Casimir inequalities for a spin-(½, ½, 3/2) Heisenberg strip with three sites, two triangles and two squares per cell

Each cell n ∈ ℤ has spins aₙ, bₙ and cₙ of lengths ½, ½ and 3/2 (ħ = 1), and

H = Σₙ [2 (aₙ·bₙ + aₙ·aₙ₊₁ + bₙ·bₙ₊₁ + aₙ·bₙ₊₁) + 3 (bₙ·cₙ + cₙ·aₙ₊₂ + cₙ·cₙ₊₁)].

Bound the ground-state energy per cell, e, in exact rationals by adding angular momenta.

Bounds and percentage ranges are rounded outwards (lower ends down, upper ends up), but a fraction's decimal after ≈ is rounded to the nearest. The gap and percentages come from the printed bounds.

Averaged over n, let x = ⟨aₙ·bₙ⟩, y = ⟨aₙ·aₙ₊₁ + bₙ·bₙ₊₁⟩/2, z = ⟨aₙ·bₙ₊₁⟩, u = ⟨bₙ·cₙ + cₙ·aₙ₊₂⟩/2 and v = ⟨cₙ·cₙ₊₁⟩, so that e = 2x + 4y + 2z + 6u + 3v. A block here is two groups of spins, with one coupling inside each and one between them. The pairs in a group of total length A add up to [A(A + 1) − Σs(s + 1)]/2, and groups of lengths A ≥ B have a scalar product in [−B(A + 1), AB]. A block's lowest level, averaged over its images under the lattice's symmetries, is a linear inequality on the means, and a linear program combines these.

Single bonds give x ≥ −3/4, y ≥ −3/4, z ≥ −3/4, u ≥ −5/4 and v ≥ −15/4, so e ≥ −3/2 − 3 − 3/2 − 15/2 − 45/4 = −99/4 = −24.75.

Blocks of three spins:
- (a₁ + b₁ + b₂)² ≥ 3/4 (spin ½ or more) puts its three pairs' sum at or above (3/4 − 3×3/4)/2, so x + y + z ≥ −3/4 (the last optimum had −9/4).
- b₁·(c₁ + b₂) ≥ −½×(2 + 1), so y + u ≥ −3/2 (was −2).
- c₂·(c₁ + c₃) ≥ −3/2×(3 + 1), so v ≥ −3 (was −15/4).
Then e = 2(x + y + z) + 2(y + u) + 4u + 3v ≥ −3/2 − 3 − 5 − 9 = −37/2 = −18.5. An optimal point is x = −1/4, y = −1/4, z = −1/4, u = −5/4, v = −3.

Blocks of four spins:
- c₂·(c₁ + b₂ + c₃) ≥ −3/2×(7/2 + 1), so u + 2v ≥ −27/4 (was −29/4).
Then e = 2(x + y + z) + 2(y + u) + (5/2)u + (3/2)(u + 2v) ≥ −3/2 − 3 − 25/8 − 81/8 = −71/4 = −17.75. An optimal point is x = −1/4, y = −1/4, z = −1/4, u = −5/4, v = −11/4.

Blocks of five spins:
- c₂·(c₁ + b₂ + c₃ + a₄) ≥ −3/2×(4 + 1), so u + v ≥ −15/4 (was −4).
Then e = 2(x + y + z) + 2(y + u) + u + 3(u + v) ≥ −3/2 − 3 − 5/4 − 45/4 = −17. An optimal point is x = −1/4, y = −1/4, z = −1/4, u = −5/4, v = −5/2. Such blocks of six gain nothing in x, y, z, u and v alone.

Bring in the uncoupled p = ⟨cₙ·aₙ₊₁ + cₙ·bₙ₊₁⟩/2 and q = ⟨aₙ·cₙ + cₙ·bₙ₊₂⟩/2, which must cancel in the end:
- With a₁ + c₁ + b₂ of length ½, 3/2 or 5/2, 5 b₁·(a₁ + c₁ + b₂) + a₁·c₁ + a₁·b₂ + c₁·b₂ is at least −15/4 − 9/4 = −6, −25/4 − 3/4 = −7 or −35/4 + 7/4 = −7, so 5x + 5y + z + 5u + p + q ≥ −7.
- b₂·(a₁ + b₁ + c₂) ≥ −½×(5/2 + 1), so y + z + u ≥ −7/4.
- b₂·(a₁ + b₁ + c₂ + b₃) ≥ −½×(3 + 1), so 2y + z + u ≥ −2.
- With c₁ + c₂ and a₂ + b₃ of lengths (0, 0), (0, 1), (1, 0), (1, 1), (2, 0), (2, 1), (3, 0) or (3, 1), −3 (c₁ + c₂)·(a₂ + b₃) + c₁·c₂ + 3 a₂·b₃ is at least −6, −3, −5, −5, −3, −6, 0 or −6, so 3z + v − 6p − 6q ≥ −6.
Then e = (1/5)(x + y + z) + (9/25)(5x + 5y + z + 5u + p + q) + (13/25)(y + z + u) + (37/50)(2y + z + u) + (3/50)(3z + v − 6p − 6q) + (147/50)(u + v) ≥ −3/20 − 63/25 − 91/100 − 37/25 − 9/25 − 441/40 = −3289/200 = −16.445. An optimal point is x = −13/200, y = −1/4, z = −87/200, u = −213/200, v = −537/200, p = 237/800, q = 31/800.

Bring in the uncoupled r = ⟨bₙ·cₙ₊₁ + cₙ·aₙ₊₃⟩/2 and t = ⟨aₙ·cₙ₊₁ + cₙ·bₙ₊₃⟩/2, which must cancel in the end:
- With a₁ + b₁ + c₁ + c₂ of length 0, 1, 2, 3 or 4, 4 b₂·(a₁ + b₁ + c₁ + c₂) + a₁·b₁ + a₁·c₁ + a₁·c₂ + b₁·c₁ + b₁·c₂ + c₁·c₂ is at least −9/2, −15/2, −15/2, −13/2 or −9/2, so x + 4y + 4z + 5u + v + 4p + q + r + t ≥ −15/2.
- With a₃ + b₃ of length 0 or 1, (a₃ + b₃)·(c₁ + a₂ + c₃ + b₄) + 5 a₃·b₃ is at least 0 − 15/4 = −15/4 or −5 + 5/4 = −15/4, so 5x + 2y + 2z + 2u + 2q ≥ −15/4.
- With a₁ + b₁ + c₂ of length ½, 3/2 or 5/2, 5 b₂·(a₁ + b₁ + c₂) + a₁·b₁ + a₁·c₂ + b₁·c₂ is at least −15/4 − 9/4 = −6, −25/4 − 3/4 = −7 or −35/4 + 7/4 = −7, so x + 5y + 5z + 5u + r + t ≥ −7.
- With a₁ + a₂ + b₂ of length ½ or 3/2, −c₁·(a₁ + a₂ + b₂) + a₁·a₂ + a₁·b₂ + a₂·b₂ is at least −3/4 − 3/4 = −3/2 or −9/4 + 3/4 = −3/2, so x + y + z − 2p − q ≥ −3/2.
- With a₁ + b₁ of length 0 or 1, −2 c₂·(a₁ + b₁) + 3 a₁·b₁ is at least 0 − 9/4 = −9/4 or −3 + 3/4 = −9/4, so 3x − 2r − 2t ≥ −9/4.
- b₂·(b₁ + c₂ + b₃) ≥ −½×(5/2 + 1), so 2y + u ≥ −7/4.
Then e = (2/17)(x + 4y + 4z + 5u + v + 4p + q + r + t) + (8/51)(5x + 5y + z + 5u + p + q) + (1/51)(5x + 2y + 2z + 2u + 2q) + (52/255)(x + 5y + 5z + 5u + r + t) + (16/51)(x + y + z − 2p − q) + (41/255)(3x − 2r − 2t) + (35/51)(2y + u) + (49/17)(u + v) ≥ −15/17 − 56/51 − 5/68 − 364/255 − 8/17 − 123/340 − 245/204 − 735/68 = −555/34 ≈ −16.3235. An optimal point is x = −5/68, y = −55/136, z = −33/136, u = −16/17, v = −191/68, p = 15/34, q = −7/68, r = 43/68, t = 13/34.

All two-group blocks of up to six among nine consecutive spins (ordered a₁, b₁, c₁, a₂, …), with 17 unknowns, give e ≥ −16 from 13 inequalities, a separate certificate that is not printed. The uncoupled p, q, r and t were picked with hindsight, by trying subsets of the means in this program's certificate.

From above, take products of blocks in which two groups at full length are coupled to their least total spin. The projection theorem gives the moments, and a bond between blocks has their product. Periods of 1, 2 and 3 cells were searched.
- Single spins, repeated every two cells: point a₁, b₁, c₂ up and c₁, a₂, b₂ down. Then x = 1/4, y = −1/4, z = −1/4, u = −3/4 and v = −9/4, so e ≤ −49/4 = −12.25.
- Pairs: nothing lower was found.
- Up to four spins: nothing lower was found.

Numerically, locally translation-invariant density matrices on 9 spins certify e ≥ −15.411 (2 s for the best cluster tried), and a matrix-product state of bond dimension 32 certifies e ≤ −14.815 (2 s). The gap between the rational bounds −16 (from all two-group blocks) and −49/4 is 3.75, about 25% of |e| ≈ 14.815. By the numerical bounds, the rational lower bound's own error is 15 to 32% of that gap.

The matrix-product state has x = 0.2045, y = −0.3038, z = −0.2455, u = −0.9737, v = −2.5588, p = 0.6856, q = −0.6050, r = 0.6832 and t = 0.5528 (uncertified). Its excess over −555/34, which includes its own error, is the sum of each inequality's slack times its multiplier:

inequality | slack | multiplier | product
x + 4y + 4z + 5u + v + 4p + q + r + t ≥ −15/2 | 1.4534 | 2/17 | 0.1710
5x + 5y + z + 5u + p + q ≥ −7 | 1.4701 | 8/51 | 0.2306
5x + 2y + 2z + 2u + 2q ≥ −15/4 | 0.5165 | 1/51 | 0.0101
x + 5y + 5z + 5u + r + t ≥ −7 | 0.8255 | 52/255 | 0.1683
x + y + z − 2p − q ≥ −3/2 | 0.3890 | 16/51 | 0.1220
3x − 2r − 2t ≥ −9/4 | 0.3915 | 41/255 | 0.0629
2y + u ≥ −7/4 | 0.1687 | 35/51 | 0.1158
u + v ≥ −15/4 | 0.2175 | 49/17 | 0.6269

These products, from the rounded means, add up to 1.5076.

With coupling J on the u and v bonds, e = 2x + 4y + 2z + 2Ju + Jv. Keep to coupled pairs. Other blocks then matter too:
- a₂·(a₁ + a₃) ≥ −½×(1 + 1), so y ≥ −1/2.

J | optimal x, y, z, u, v | e ≥
0 to 1 | −1/4, −1/2, 0, −3/4, −3 | −5/2 − (9/2)J
1 to 8 | −1/4, −1/4, −1/4, −5/4, −5/2 | −2 − 5J